A one-dimensional cluster ABC with contact forces

The real line holds one particle A of mass 5, one particle B of mass 4 and a fixed centre C. H = Σpᵢ²/2mᵢ + Σgᵢⱼδ(xᵢ − xⱼ) over three pairs (ħ = 1), where g(AB) = 2, g(AC) = −2 and g(BC) = −3. Is ABC stable, and where is the bottom E of its spectrum?

Decimal bounds, including those on the margin of stability, are rounded outwards (lower ones down, upper ones up). Percentages come from the printed bounds.

A pair of reduced mass μ has the cusp exp(−κ|x|), with κ = −μg: κ(AB) = −2 × 20/9 = −40/9, κ(AC) = 2 × 5 = 10 and κ(BC) = 3 × 4 = 12. So AC is bound at −½ × 10 × 2 = −10 and BC is bound at −½ × 12 × 3 = −18.

Share each particle's kinetic energy equally among its attractive pairs (one for A, one for B), which then have reduced masses μ(AC) = 5 and μ(BC) = 4. Dropping the AB repulsion leaves E ≥ −Σμg²/2 = −28.

Barta: E is at least the least Hψ/ψ of any positive ψ. The product ψ of the three cusps cancels every δ, and decays in each gap at the rate a = Σκ of the pairs spanning it. With vᵢ = −∂ᵢ ln ψ/mᵢ, the three orderings up to reflection have
ordering | a | v | Hψ/ψ = −Σ½mv² | probability
ABC | 50/9, 22 | −10/9, −37/9, 0 | −250/81 − 2738/81 = −332/9 | 17/79
ACB | 50/9, 68/9 | −10/9, 0, 17/9 | −250/81 − 578/81 = −92/9 | 99/158
BAC | 68/9, 22 | −17/9, −26/9, 0 | −578/81 − 1690/81 = −28 | 25/158
The least value, in ABC, proves E ≥ −332/9 ≥ −36.8889. The probabilities go as 1/Πa, and averaging gives E ≤ −13348/711 ≤ −18.7735.

The v need not be a gradient. Squaring ∂ᵢ + mᵢvᵢ proves E ≥ −max Σ½mv² whenever the separation speeds of two neighbours, before and after their exchange, add up to at least −2g: −4 for AB, 4 for AC and 6 for BC. The centre C keeps v = 0. The optimum rounds to this, with v reversed and negated in mirror images.
ordering | v | Σ½mv²
ABC | −0.52, −3.17, 0 | 20.7738
ACB | −1.36, 0, 2.83 | 20.6418
BAC | −1.29, −2.64, 0 | 20.7522
In ACB, for instance, AC has 1.36 + 2.64 = 4 with CAB and CB has 2.83 + 3.17 = 6 with ABC. Hence E ≥ −20.7738.

For an upper bound, let the rate in a gap depend freely on the two groups that it separates: a = 5.8 for A–BC, 9.5 for B–AC and 20 for C–AB.
ordering | probability | v | Σ½mv² | contacts Σga
ABC | 0.2691 | −1.16, −3.55, 0 | 28.57 | 11.6 − 60 = −48.4
ACB | 0.5666 | −1.16, 0, 2.375 | 14.65 | −11.6 − 28.5 = −40.1
BAC | 0.1643 | −2.375, −2.1, 0 | 22.31 | 19 − 40 = −21
The unrounded entries give E ≤ −19.5442, and sums of 3, 8 and 24 such functions give −19.7299, −19.9347 and −19.9730 (0.75 s).

Against E ≤ −19.9730, relative gaps are 40% for shared kinetic energy, 85% for Barta and 3.7% for the unrounded v, whose bound is −20.7076 (8 ms). Dropping the AB repulsion lowers that to −28.000. Uncertified, the optimum's multipliers (and the trial state) give probability 0.473 (0.532) to ACB, 0.352 (0.307) to ABC and 0.175 (0.161) to BAC, while ⟨δ⟩ is 1.81 (2.61) for AB, 6.44 (6.31) for AC and 10.72 (10.85) for BC.

Thresholds are −18 for A + BC, −10 for B + AC and 0 for C + AB. So ABC is stable, by at least 1.9730 and at most 2.7076, against A + BC.